⁸⁴Nb in the p1/2–g9/2 shell model with a Gaussian force, spin 0

⁸⁴Nb is modelled as three protons and five neutrons outside an inert ⁷⁶Sr core, in the finite basis of the orbits 1p1/2 and 0g9/2 at ε = 0 and 0.9 MeV. They interact only through the force v exp(−r₁₂²/(0.8 b)²), for oscillator orbitals of length b, with v = −40, −40, 8 and 8 MeV in triplet-even, singlet-even, triplet-odd and singlet-odd states. Bound E, the lowest of the 128 levels with spin I = 0 and either parity.

After allowing for any numerical error, bounds are rounded outwards (lower ones down, upper ones up). Gaps come from the printed numbers, and each set of other percentages is rounded to sum to 100%.

Diagonal elements of the interaction V, in MeV:
p1/2–p1/2, J = 0, 1: −0.69, −1.08
p1/2–g9/2, J = 4, 5: −0.86, −0.53 (T = 0) and 0.08, −0.39 (T = 1)
g9/2–g9/2, J = 0…9: −1.48, −0.76, −0.50, −0.51, −0.24, −0.42, −0.14, −0.53, −0.08, −1.35
Between J = 0 pairs in p1/2, g9/2, V ≈ [−0.69, −0.55; −0.55, −1.48].

Average over all determinants of protons (p1/2)² (g9/2)¹, neutrons (p1/2)² (g9/2)³. Pair counts times means of the unrounded V, isospin 0 then 1, are 3·(−1.0784) + 3·(−0.6855) for p1/2–p1/2, 4·(−0.6799) + 12·(−0.1767) for p1/2–g9/2 and 1.65·(−0.8029) + 4.35·(−0.2063) for g9/2–g9/2. With Σε = 3.6, this centroid, taken without regard to spin, is −8.75.

H is the sum over 28 pairs of V + (ε₁ + ε₂)/7, whose lowest eigenvalues, with their (J, T), are at least −1.567 (0⁺, 1), −1.210 (1⁺, 0), −1.095 (9⁺, 0) and −0.729 (4⁻, 0). So E ≥ 28·(−1.567) ≥ −43.88. By Yang's bound one pair state holds at most 8·18/(2·24) = 3 pairs, so filling the multiplets gives E ≥ 9·(−1.567) + 9·(−1.210) + 10·(−1.095) ≥ −35.95.

Minimizing ⟨H⟩ over two-body density matrices that obey necessary conditions gives a lower bound. Coupled to good angular momentum, the matrix has 18 entries, with ⟨I²⟩ = 0 and ⟨T²⟩ ≥ 2. D, Q and G require ⟨O†O⟩ ≥ 0 for O = aa, a†a† and a†a, and T1 and T2 require ⟨O†O + OO†⟩ ≥ 0 for a†a†a† and a†a†a, in blocks labelled by the rank, parity and isospin of O. Where a row's optimum clearly violates a block not yet imposed, one is named. The last row gives up isospin averaging, to fix exactly Z = 3 valence protons.
conditions | blocks, largest size | E ≥ | gap | violated eigenvalue | time
D | 14, 2 | −38.60 | 2095% | G(1⁺, 0): −3.9 | 10 ms
DQ | 28, 2 | −37.13 | 1987% | G(1⁺, 0): −3.0 | 20 ms
DG | 38, 2 | −13.48 | 248% | Q(1⁺, 0): −0.068 | 30 ms
DQG | 52, 2 | −13.48 | 248% | T2(3/2⁻, 1/2): −0.18 | 40 ms
+T1 | 93, 5 | −13.48 | 248% | T2(3/2⁻, 1/2): −0.17 | 90 ms
+T2 | 140, 16 | −12.55 | 179% | – | 0.2 s
+sharp Z | 156, 32 | −12.28 | 160% | – | 0.6 s
From above, diagonalization in the better parity sector (5,372 states, 2 s) gives −10.11. So −12.28 ≤ E ≤ −10.11 MeV, with the lower bound from the +sharp Z row, whose own certificate isn't printed. Gaps to that upper bound are shares of 1.36 MeV, the trial state's gain below the centroid.

In the trial state, the DQG certificate's squares make up its gap of 3.37 MeV (T² 55%, G 43%, D 2%, Q under 1%). Of its 24 G blocks, these matter most. Listed, from unrounded values, are the lowest eigenvalue at the DQ optimum, the MeV lost if the block is dropped, its squares' value in the trial state, and the main transitions in its leading square (where that is well determined).
block | eigenvalue | loss | value | transitions
(1⁺, 1) | −0.78 | 2.0 | 1.19 | 80% g9/2→g9/2, 20% p1/2→p1/2
(1⁺, 0) | −3.00 | 1.6 | 0.01 | –
(5⁻, 0) | −1.54 | 1.2 | 0.13 | 88% g9/2→p1/2, 12% p1/2→g9/2
(3⁺, 0) | −0.57 | 0.53 | 0.005 | 100% g9/2→g9/2
(7⁺, 0) | −0.78 | 0.20 | 0.01 | 100% g9/2→g9/2
(0⁺, 1) | −0.20 | 0.097 | 0.07 | 55% p1/2→p1/2, 45% g9/2→g9/2
(5⁺, 0) | −0.77 | 0.084 | 0.003 | 100% g9/2→g9/2

The orbits' occupations (uncertified), and the number of pairs in the fullest J = 0 isotriplet:
optimum | p1/2 | g9/2 | pairs
DQ | 2.00 | 6.00 | 17.75
DQG | 3.04 | 4.96 | 2.67
+T1 | 3.06 | 4.94 | 2.68
+T2 | 3.60 | 4.40 | 3.00
diagonalization | 3.64 | 4.36 | 2.97

With ⟨H⟩ ≤ −10.11 added, the last rung proves that the lowest state has, on average, 0.65 to 4.00 nucleons in p1/2 and 3.99 to 7.35 in g9/2.